Dicke model of 50 qubits with a diamagnetic term and a direct dipole coupling

N = 50 qubits with Pauli matrices X, Y, Z couple to an untruncated mode through q = a + a† and y = ΣXᵢ/√N. In units of a's quantum,
H = a†a + 0.75ΣZᵢ + 0.25q² + 0.3qy + 0.1y².
Enclose the ground energy E over all spin sectors, and ⟨q²⟩.

Bounds and percentage ranges are rounded outwards (lower ends down, upper ends up), and product states' energies are rounded up. Gaps and percentage errors come from the printed numbers.

With |A|² = A†A, a†a = |a − a†|²/4 + q²/4 − 1/2, so the commuting coordinates x = (q, y) have the potential xᵀKx/4, with K = [2, 0.6; 0.6, 0.4]. The qubits' splitting is Δ = 1.5. If their total spin were an oscillator (Holstein–Primakoff), the squared frequencies would be the eigenvalues of diag(1, 1.5)(K + diag(0, 1.5)), so z² − 4.85z + 5.16 = 0 and z ≈ 1.58, 3.27. The unrounded roots estimate E as (Σ√z − 2.5)/2 − 37.5 ≈ −37.217590. A product state with ⟨X⟩ = 0, and each mode in its best Gaussian state, gives E ≤ −37.192893. Ritz's method on 3321 permutation-symmetric states about it gives E ≤ −37.217544, a gain of C ≈ 0.0247.

From below, subtract |A|²/4 for one operator A on each mode and each qubit, as if the ground state were a Gaussian in x.
For a: A = (a − a†) + 1.393q + 0.196y. Its commutator leaves (1.393 − 1)/2 = 0.1965.
For a qubit: A = −icY + 1.223(X − y/√50) + (0.239q + 1.362y)/√50. Its own X has the weight 1.223 + (1.362 − 1.223)/50 = 1.22578, so c = 1.5/1.22578 ≈ 1.22371062 makes the commutator supply 0.75Z. In the sum over the group, Σ(X − y/√N)² = N − y² and its cross terms cancel, so the group costs 50(c² + 1.223²)/4 ≤ 37.414959.
Let W's rows be the linear forms in x that end each A. What is left of K is
K + diag(0, 1.223²) − WᵀW = [0.00243, 0.001454; 0.001454, 0.002269].
That is positive semidefinite, with the nonzero pivots 0.0024, 0.0014, so E ≥ 0.1965 − 37.414959 = −37.218459.

With more digits, and with parts of W left out:
restriction | lower bound | gap/C | time
no x in the mode's A (adiabatic) | −37.906 | 28 | 10 ms
W diagonal | −37.459 | 9.8 | 10 ms
no q in the qubits' A | −37.240 | 0.91 | 10 ms
no y in the mode's A | −37.234 | 0.67 | 10 ms
no restriction | −37.217550 | 2.4e-4 | 10 ms
The oscillator estimate is too low by 0.16% to 0.19% of C.

Re-optimized squares give H + 0.002q² ≥ −37.21608 and H − 0.002q² ≥ −37.219023. Subtracting E ≤ −37.217544 and dividing shows 0.732 ≤ ⟨q²⟩ ≤ 0.7395 in the ground state, where a's vacuum has 1.

With one thing changed, and C taken afresh in each row:
change | product state's energy (⟨X⟩ = 0) | oscillator estimate | E | gap/C
mode–qubit couplings × 0.25 | −37.1928932 | −37.1999373 | [−37.1998490, −37.1998472] | 2.6e-4
× 0.5 | −37.1928932 | −37.2033867 | [−37.2033080, −37.2033060] | 1.9e-4
× 0.75 | −37.1928932 | −37.2092237 | [−37.2091613, −37.2091582] | 1.9e-4
× 1.5 | −37.192893 | −37.242887 | [−37.242905, −37.242886] | 3.8e-4
× 2 | −37.192893 | −37.282606 | [−37.282679, −37.282615] | 7.1e-4
each N × 4 | −149.6928932 | −149.7175896 | [−149.7175801, −149.7175782] | 7.7e-5
each N × 20 | −749.6928932 | −749.7175896 | [−749.7175891, −749.7175873] | 7.3e-5